Weighted clusters for the spin-1/2 Heisenberg model in a field on a six-coordinated hexagonal net, J = (1, 0.6), h = 0.8

Spins 1/2 sit on an infinite six-coordinated hexagonal net. Its 3D cell has three sites (A1 to A3), and A2(1,3,0) is A2 shifted by (1,3,0) cells. Each cell's nine bonds form two symmetry classes:
class 1, J₁ = 1: A1–A2, A1–A2(1,3,0), A1–A3(0,0,1), A1–A3(−2,1,1), A2–A3, A2–A3(−3,−2,0) (making separate nets)
class 2, J₂ = 0.6: A1–A1(1,1,0), A2–A2(1,0,0), A3–A3(0,1,0) (making chains)
H = Σ J Sᵢ·Sⱼ − h Σ Sᶻᵢ counts each bond once, with h = 0.8 and ħ = 1. Bound the ground-state energy per site, e.

Bounds are rounded outwards (lower ones down, upper ones up). Unless stated otherwise, gaps and percentages come from the printed numbers.

Let c₁, c₂ be the means of ⟨S·S⟩ over each class and m that of ⟨Sᶻ⟩ over the sites. Then e = 2c₁ + 0.6 c₂ − 0.8 m. Let each bond take the field (2/13)|J| from each end. One bond splits by its total Sᶻ, with levels −0.75, 0.25, 5/52, 21/52 in class 1; −0.45, 0.15, 3/52, 63/260 in class 2. Term by term, e ≥ −2 × 0.75 − 0.45 = −1.9500.

Any state bounds e from above. These repeat a unit along the given cell vectors, perhaps with commuting or disjoint gates on top, so that interval arithmetic can evaluate them on the infinite lattice.
optimized unit | repeated by | e ≤
21 unentangled spins | (3,2,0) (2,−1,0) (1,0,1) | −0.5542
21 spins with 63 commuting gates exp(−iθSᶻSᶻ), one a bond, in local axes | (3,2,0) (2,−1,0) (1,0,1) | −0.6860
one 16-site and one 5-site cluster | (3,2,0) (2,−1,0) (1,0,1) | −0.6184
one 16-site and one 5-site cluster joined by five 4-site gates | (3,2,0) (2,−1,0) (1,0,1) | −0.6653

For Anderson's cluster bound, spread one cell's total couplings, 6 for c₁, 1.8 for c₂ and −2.4 for m, over the matching terms in a cluster, to make an operator W. Averaged over its symmetry copies, ⟨W⟩ = 3e in the ground state, so e ≥ λ/3 for its lowest eigenvalue λ. The weights can be tuned, and other terms added with weights that cancel over equivalent places, since neither changes that average. These are six of 50 clusters tried with tuned weights, each the best trade-off of bound and simplicity in its size range, except V, picked as a weaker contrast:
I, A1 with four of its six neighbours: A1, A1(1,1,0), A1(−1,−1,0), A2, A2(1,3,0)
II, A1 with its six neighbours: A1, A1(1,1,0), A1(−1,−1,0), A2, A2(1,3,0), A3(0,0,1), A3(−2,1,1)
III, A1 with its six neighbours and two further sites: A1, A1(1,1,0), A1(−1,−1,0), A2, A2(1,3,0), A3(0,0,1), A3(−2,1,1), A2(1,1,0), A2(0,2,0)
IV, a class-2 bond with its ten neighbours: A1, A1(1,1,0), A2(1,1,0), A2(1,3,0), A1(−1,−1,0), A1(2,2,0), A3(0,0,1), A3(−1,2,1), A3(1,1,1), A3(−2,1,1), A2, A2(2,4,0)
V, a hexagon with six of its 24 neighbours: A1, A2, A1(−1,−3,0), A1(0,−2,0), A2(1,1,0), A1(1,1,0), A1(1,−1,0), A1(−1,−1,0), A2(1,0,0), A2(0,1,0), A2(−1,0,0), A2(2,1,0)
VI, a class-2 bond with its ten neighbours and two further sites: A1, A1(1,1,0), A2(1,1,0), A2(1,3,0), A1(−1,−1,0), A1(2,2,0), A3(0,0,1), A3(−1,2,1), A3(1,1,1), A3(−2,1,1), A2, A2(2,4,0), A2(0,2,0), A2(2,2,0)

The table has certified lower bounds on e, with the number of free weights in brackets. The gap is from a row's best bound to the best trial state's energy, relative to that energy's magnitude, 0.6860.
cluster | sites | bonds by class | equal weights | tuned weights | added pair terms | added three-site terms | gap | seconds
I | 5 | 2+2 | −1.3237 | −1.1043 (2) | none free | none free | 61% | 0.1
II | 7 | 4+2 | −1.1640 | −0.9041 (4) | −0.9041 (6) | none free | 32% | 0.4
III | 9 | 6+2 | −1.1818 | −0.9030 (6) | −0.8989 (12) | −0.8984 (20) | 31% | 1
IV | 12 | 8+3 | −1.0931 | −0.8968 (9) | −0.8940 (29) | −0.8932 (96) | 30% | 8
V | 12 | 4+8 | −1.2750 | −1.1035 (9) | −1.0874 (35) | −1.0871 (116) | 58% | 20
VI | 14 | 10+3 | −1.1007 | −0.8955 (11) | −0.8727 (49) | not run | 27% | 36
On VI, tuned weights close 49% of the gap from −1.1007 and added pair terms 5.5%. The 9 sites of III beat the 12 of V by 0.1887.

Number the sites of IV from 1 to 12. Each row's terms share its weight evenly.
for | terms | equal weight | mean in a ground state of that W | tuned weight
c₁ | 1–4, 2–3 | 1.5 | −0.356 | 1.5
c₁ | 1–7, 2–8 | 1.5 | −0.356 | 1.5
c₁ | 1–10, 2–9 | 1.5 | −0.356 | 1.5
c₁ | 1–11, 2–12 | 1.5 | −0.356 | 1.5
c₂ | 1–2 | 0.6 | 0.040 | 1
c₂ | 1–5, 2–6 | 1.2 | −0.304 | 0.8
m | 1, 2 | −0.4 | −0.299 | −1.5
m | 3, 4 | −0.4 | 0.456 | −0.2
m | 5, 6 | −0.4 | 0.474 | −0.1
m | 7, 8 | −0.4 | 0.456 | −0.2
m | 9, 10 | −0.4 | 0.456 | −0.2
m | 11, 12 | −0.4 | 0.456 | −0.2
Equal weights let m be −0.299 on site 1 but 0.474 on the equivalent site 5. Tuning gives these two terms the weights −0.75 and −0.050, and both means become 0.057 in a mixture of the tuned W's lowest states. For total Sᶻ = −1, 0, 1, 2, 3, W's lowest levels are −2.6551, −2.6891, −2.6913, −2.6645, −2.5988, and no other sector goes below the least of them. With these rounded weights, interval Cholesky factorization proves W ≥ −2.6913, so e ≥ −0.8971. The table's −0.8968 comes from a separate certificate, with the weights tuned to seven decimals.

That optimum still tells apart operators that the lattice makes equivalent. Added terms equalize the sets (a), (b) and (c) in turn, each the best of up to four tried, using three of the 20 further free weights.
set | added terms | mean just before its turn | weight
(a) | SˣSˣ + SʸSʸ on 1–8, 2–7 | 0.188 | −0.09
(a) | SˣSˣ + SʸSʸ on 5–10, 6–9 | 0.225 | 0.09
(b) | SˣSˣ + SʸSʸ on 1–9, 2–10 | 0.180 | −0.43
(b) | SˣSˣ + SʸSʸ on 5–7, 6–8 | 0.203 | 0.43
(c) | Sᶻ₁Sᶻ₉, Sᶻ₂Sᶻ₁₀ | 0.056 | −0.3
(c) | Sᶻ₅Sᶻ₇, Sᶻ₆Sᶻ₈ | 0.065 | 0.3
The twelve earlier weights are now 1.51, 1.47, 1.52, 1.5, 0.91, 0.89, −1.44, −0.21, −0.1, −0.21, −0.23, −0.21. With this rounding, W ≥ −2.6840, so e ≥ −0.8947, a gain of 0.0024. With unrounded weights, the three steps bring 52%, 24% and 24% of the gain. The table's −0.8940 comes from a separate certificate, with all 29 free weights tuned to seven decimals.

The best lower bound is the table's entry for VI with added pair terms, whose certificate isn't printed. So −0.8727 ≤ e ≤ −0.6860, which is 0.1318 to 0.3185 below the unentangled state's −0.5542. Diagonalizing 9 sites with periods (1,2,0) (1,−1,0) (0,0,1) gives an uncertified −0.5561, which the upper bound rules out for the infinite lattice.
uncertified mean | optimum of cluster VI | best trial state | difference × coefficient in e
c₁ | −0.3500 | −0.3013 | 0.0974
c₂ | −0.2153 | −0.0517 | 0.0982
m | 0.0542 | 0.0654 | −0.0090
The last column adds up to 0.1866, which differs from cluster VI's gap of 0.1867 owing to rounding.

Retuning cluster IV, without added terms, at other values of h gives these bounds, beside its uncertified means:
h | e ≥ | c₁ | c₂ | m
0.2 | −0.8781 | −0.36 | −0.27 | 0.01
0.4 | −0.8811 | −0.35 | −0.27 | 0.02
0.6 | −0.8872 | −0.35 | −0.27 | 0.04
1 | −0.9100 | −0.34 | −0.26 | 0.08
1.2 | −0.9263 | −0.34 | −0.25 | 0.08
1.6 | −0.9667 | −0.32 | −0.23 | 0.12
Used as a trial state at another h, the original ground state has energy e + (−m)(h − 0.8), which can't be below that row's bound. Since e ≤ −0.6860, h = 1.6 gives m ≤ (−0.9667 + 0.6860)/(−0.8) ≤ 0.351 and h = 0.2 gives m ≥ (−0.8781 + 0.6860)/0.6 ≥ −0.321.